Density-matrix bounds for KrO⁺ as its bond stretches, (9e, 6o)

The bond length is set to r = 1.5, 1.81, 2.2, 2.6, 3.1, 3.6 and 4.5 Å. At each point H is the Coulomb Hamiltonian of 9 electrons in the 6 natural orbitals of a ²B₂ CASSCF/cc-pVDZ solution, with 17 inner orbitals (9 a₁, 1 a₂, 4 b₁, 3 b₂) kept full. This finite model is defined by its integrals in double precision, and its lower bounds say nothing about the continuum.

Orbitals at 1.81 Å (C2v labels; main atomic weights):
1 (b₁): π*; O 2p 78%, Kr 4p 22%
2 (a₁): O 2sσ
3 (b₂): Kr 4pπ
4 (a₁): σ; Kr 4p 52%, O 2p 44%
5 (b₂): O 2pπ
6 (a₁): σ*; O 2p 52%, Kr 4p 41%

E(r) is H's lowest doublet eigenvalue, in millihartree (mEh) from −2826.257 hartree. The correlation energy will mean its depth below Φ, the high-spin determinant of these orbitals with most weight in that state. How do the lower bounds hold up along this path, and what do they prove about its shape?

Energy bounds are rounded outwards (lower ones down, upper ones up). The gaps and percentages that follow come from the printed numbers, and are rounded up where marked ≤.

⟨H⟩ is linear in the one- and two-electron density matrices (the moments), so its minimum under conditions that every state obeys is a lower bound, here certified in interval arithmetic. The minimizing moments are called the optimum. With annihilators a, occupations n = a†a and their total N, ⟨B†B⟩ ≥ 0 for any linear combination B of monomials aa (D), a†a† (Q) or a†a (G). For aaa (T1) or a†aa (T2), the three-electron terms cancel in ⟨B†B + BB†⟩ ≥ 0. With S_z = S = 1/2, the sum rules are ⟨X(N↑ − 5)⟩ = ⟨X(N↓ − 4)⟩ = ⟨XS₊⟩ = 0 for X = 1 or a†a.

Full CI gives the trial state Ψ (²B₂), which is numerically exact, so the gaps below are the lower bounds' own slack.
r | natural occupations | weight of Φ | correlation energy | E ≤
1.5 Å | 2.00 2.00 1.99 1.97 1.01 0.04 | 0.98 | 36.9 | 32.050
1.81 Å | 2.00 2.00 1.99 1.91 1.01 0.10 | 0.94 | 51.4 | −51.820
2.2 Å | 2.00 2.00 2.00 1.76 1.00 0.25 | 0.86 | 79.5 | −47.338
2.6 Å | 2.00 2.00 2.00 1.49 1.00 0.51 | 0.68 | 132 | −28.022
3.1 Å | 2.00 2.00 2.00 1.21 1.00 0.79 | 0.49 | 207 | −18.307
3.6 Å | 2.00 2.00 2.00 1.08 1.00 0.92 | 0.42 | 256 | −16.313
4.5 Å | 2.00 2.00 2.00 1.01 1.00 0.99 | 0.38 | 296 | −16.159
At 3.1 Å, 3.6 Å and 4.5 Å, Φ is a poor reference. It may lie well above the Hartree–Fock determinant, which would make the relative gaps there look smaller.

Lower bounds, with each gap as a share of the correlation energy:
r | DQ | DQG | DQG+T1 | DQG+T1+T2
1.5 Å | −13.0 (122%) | 31.495 (1.5%) | 31.823 (0.62%) | 32.049 (≤ 0.0028%)
1.81 Å | −97.7 (89%) | −52.140 (0.62%) | −52.067 (0.48%) | −51.821 (≤ 0.0020%)
2.2 Å | −83.5 (45%) | −47.450 (0.14%) | −47.445 (0.13%) | −47.339 (≤ 0.0013%)
2.6 Å | −71.3 (33%) | −28.065 (0.033%) | −28.065 (0.033%) | −28.023 (≤ 0.00076%)
3.1 Å | −62.3 (21%) | −18.314 (0.0034%) | −18.314 (0.0034%) | −18.308 (≤ 0.00049%)
3.6 Å | −54.9 (15%) | −16.315 (≤ 0.00079%) | −16.315 (≤ 0.00079%) | −16.314 (≤ 0.00040%)
4.5 Å | −49.1 (11%) | −16.160 (≤ 0.00034%) | −16.160 (≤ 0.00034%) | −16.160 (≤ 0.00034%)
mean seconds | 0.05 | 0.1 | 0.2 | 0.8

Next is the DQG optimum, uncertified. An eigenvalue is the least value of a condition's mean square over B with coefficients of norm 1 (– if above −10⁻⁵). Points where its gap is at most 0.002 mEh are left out.
r | DQG gap | largest difference from Ψ's occupations | T1 eigenvalue | T2 eigenvalue | gap closed by T1
1.5 Å | 0.555 | 0.0013 | −0.0010 | −0.0015 | 59%
1.81 Å | 0.320 | 0.0013 | −0.00061 | −0.0014 | 23%
2.2 Å | 0.112 | 0.0013 | −0.00022 | −0.0012 | 4.5%
2.6 Å | 0.043 | 0.0011 | −0.00015 | −0.00070 | 0%
3.1 Å | 0.007 | 0.0004 | −0.00001 | −0.00010 | 0%

At 1.5 Å, where the DQG gap is largest in mEh, Ψ has the leading weights |222210⟩ 0.975, |222012⟩ 0.011, |221121⟩ 0.010 (digits are occupations of that point's natural orbitals, in order). The DQG optimum violates T2, for example on orbitals 3 [π], 4 [σ], 5 [π*] and 6 [σ*]. Take B₁ = a†₆↑a₄↓a₃↓ and B₂ = a†₄↑a₅↓a₄↓ (braces are anticommutators).
rounded mean of | Ψ | DQG
{B₁†, B₁} = n₃↓n₄↓(1−n₆↑) + (1−n₃↓)(1−n₄↓)n₆↑ = n₆↑ + n₃↓n₄↓ − n₃↓n₆↑ − n₄↓n₆↑ | 0.9757 | 0.9749
{B₂†, B₂} = (1−n₄↑)n₄↓n₅↓ + n₄↑(1−n₄↓)(1−n₅↓) | 0.0057 | 0.0055
{B₁†, B₂} = [n₄↓ + (1−n₄↓)]a†₃↓a†₄↑a₆↑a₅↓ = a†₃↓a†₄↑a₆↑a₅↓ | 0.0742 | 0.0754
In the last column the cross term's size exceeds the Cauchy–Schwarz limit √(0.9749×0.0055) = 0.0732. For B = B₁ − 12B₂, ⟨B†B + BB†⟩ = 0.9749 + 144×0.0055 − 24×0.0754 = −0.0427, against 0.0157 in Ψ. Alone, this 2×2 block gives E ≥ 31.503, closing 1.4% of the gap.

That optimum also violates T1, for example on orbitals 1 [π*], 2 [σ on O], 4 [σ] and 6 [σ*]. Take B₁ = a₄↓a₁↓a₁↑, B₂ = a₄↓a₂↓a₂↑ and B₃ = a₆↓a₆↑a₄↓.
rounded mean of | Ψ | DQG
{B₁†, B₁} = n₁↑n₁↓n₄↓ + (1−n₁↑)(1−n₁↓)(1−n₄↓) = 1 − n₁↑ − n₁↓ − n₄↓ + n₁↑n₁↓ + n₁↑n₄↓ + n₁↓n₄↓ | 0.98278 | 0.98236
{B₂†, B₂} = n₂↑n₂↓n₄↓ + (1−n₂↑)(1−n₂↓)(1−n₄↓) | 0.98207 | 0.98154
{B₃†, B₃} = n₄↓n₆↑n₆↓ + (1−n₄↓)(1−n₆↑)(1−n₆↓) | 0.00163 | 0.00119
{B₁†, B₂} = [n₄↓ + (1−n₄↓)]a†₁↑a†₁↓a₂↓a₂↑ = a†₁↑a†₁↓a₂↓a₂↑ | 0.00063 | 0.00069
{B₁†, B₃} = [n₄↓ + (1−n₄↓)]a†₁↑a†₁↓a₆↓a₆↑ = a†₁↑a†₁↓a₆↓a₆↑ | −0.02407 | −0.02511
{B₂†, B₃} = [n₄↓ + (1−n₄↓)]a†₂↑a†₂↓a₆↓a₆↑ = a†₂↑a†₂↓a₆↓a₆↑ | −0.02566 | −0.02662
For B = B₁ + B₂ + 32B₃, the last column gives ⟨B†B + BB†⟩ = 0.98236 + 0.98154 + 1024×0.00119 + 2×0.00069 − 64×0.02511 − 64×0.02662 = −0.12688, against 0.45251 in Ψ. Alone, this 3×3 block gives E ≥ 31.500, closing 0.9% of the gap.

At 1.81 Å, Ψ has the leading weights |222210⟩ 0.944, |222012⟩ 0.038, |221121⟩ 0.0064. The DQG optimum violates T2, for example on orbitals 3 [Kr 4pπ], 4 [σ], 5 [O 2pπ] and 6 [σ*]. Take B₁ = a†₆↑a₄↓a₃↓, B₂ = a†₆↑a₅↓a₄↓ and B₃ = a†₄↑a₅↓a₄↓.
rounded mean of | Ψ | DQG
{B₁†, B₁} = n₃↓n₄↓(1−n₆↑) + (1−n₃↓)(1−n₄↓)n₆↑ = n₆↑ + n₃↓n₄↓ − n₃↓n₆↑ − n₄↓n₆↑ | 0.94558 | 0.94489
{B₂†, B₂} = n₄↓n₅↓(1−n₆↑) + (1−n₄↓)(1−n₅↓)n₆↑ | 0.03857 | 0.03856
{B₃†, B₃} = (1−n₄↑)n₄↓n₅↓ + n₄↑(1−n₄↓)(1−n₅↓) | 0.00456 | 0.00444
{B₁†, B₂} = −[n₄↓(1−n₆↑) − (1−n₄↓)n₆↑]a†₃↓a₅↓ = −(n₄↓ − n₆↑)a†₃↓a₅↓ | −0.01363 | −0.01611
{B₁†, B₃} = [n₄↓ + (1−n₄↓)]a†₃↓a†₄↑a₆↑a₅↓ = a†₃↓a†₄↑a₆↑a₅↓ | −0.06009 | −0.06220
{B₂†, B₃} = −[n₄↓n₅↓ − (1−n₄↓)(1−n₅↓)]a†₄↑a₆↑ = (1 − n₄↓ − n₅↓)a†₄↑a₆↑ | 0.00613 | 0.00660
For B = B₁ − 2B₂ + 13B₃, the last column gives ⟨B†B + BB†⟩ = 0.94489 + 4×0.03856 + 169×0.00444 + 4×0.01611 − 26×0.06220 − 52×0.00660 = −0.04647, against 0.04392 in Ψ. Alone, this 3×3 block gives E ≥ −52.126, closing 4.4% of the gap.

That optimum also violates T1, for example on orbitals 1 [π*], 2 [O 2sσ], 4 [σ] and 6 [σ*]. Take B₁ = a₄↓a₁↓a₁↑, B₂ = a₄↓a₂↓a₂↑ and B₃ = a₆↓a₆↑a₄↓.
rounded mean of | Ψ | DQG
{B₁†, B₁} = n₁↑n₁↓n₄↓ + (1−n₁↑)(1−n₁↓)(1−n₄↓) = 1 − n₁↑ − n₁↓ − n₄↓ + n₁↑n₁↓ + n₁↑n₄↓ + n₁↓n₄↓ | 0.95150 | 0.95157
{B₂†, B₂} = n₂↑n₂↓n₄↓ + (1−n₂↑)(1−n₂↓)(1−n₄↓) | 0.95106 | 0.95110
{B₃†, B₃} = n₄↓n₆↑n₆↓ + (1−n₄↓)(1−n₆↑)(1−n₆↓) | 0.00311 | 0.00275
{B₁†, B₂} = [n₄↓ + (1−n₄↓)]a†₁↑a†₁↓a₂↓a₂↑ = a†₁↑a†₁↓a₂↓a₂↑ | 0.00141 | 0.00148
{B₁†, B₃} = [n₄↓ + (1−n₄↓)]a†₁↑a†₁↓a₆↓a₆↑ = a†₁↑a†₁↓a₆↓a₆↑ | −0.03646 | −0.03731
{B₂†, B₃} = [n₄↓ + (1−n₄↓)]a†₂↑a†₂↓a₆↓a₆↑ = a†₂↑a†₂↓a₆↓a₆↑ | −0.03606 | −0.03704
For B = B₁ + B₂ + 23B₃, the last column gives ⟨B†B + BB†⟩ = 0.95157 + 0.95110 + 529×0.00275 + 2×0.00148 − 46×0.03731 − 46×0.03704 = −0.05972, against 0.21465 in Ψ. Alone, this 3×3 block gives E ≥ −52.138, closing 0.6% of the gap.

One point's lower bound and another's upper bound enclose E(4.5 Å) − E(1.81 Å), which the trial energies put at 35.661.
conditions | at least | at most | width over that
DQG | −16.160 − (−51.820) = 35.66 | −16.159 − (−52.140) = 35.981 | 0.90%
DQG+T1 | −16.160 − (−51.820) = 35.66 | −16.159 − (−52.067) = 35.908 | 0.70%
DQG+T1+T2 | −16.160 − (−51.820) = 35.66 | −16.159 − (−51.821) = 35.662 | 0.0056%
DQG proves that 1.81 Å is the lowest of these points in this orbital space, whereas DQ cannot rule out 2.2 Å, 2.6 Å, 3.1 Å or 3.6 Å.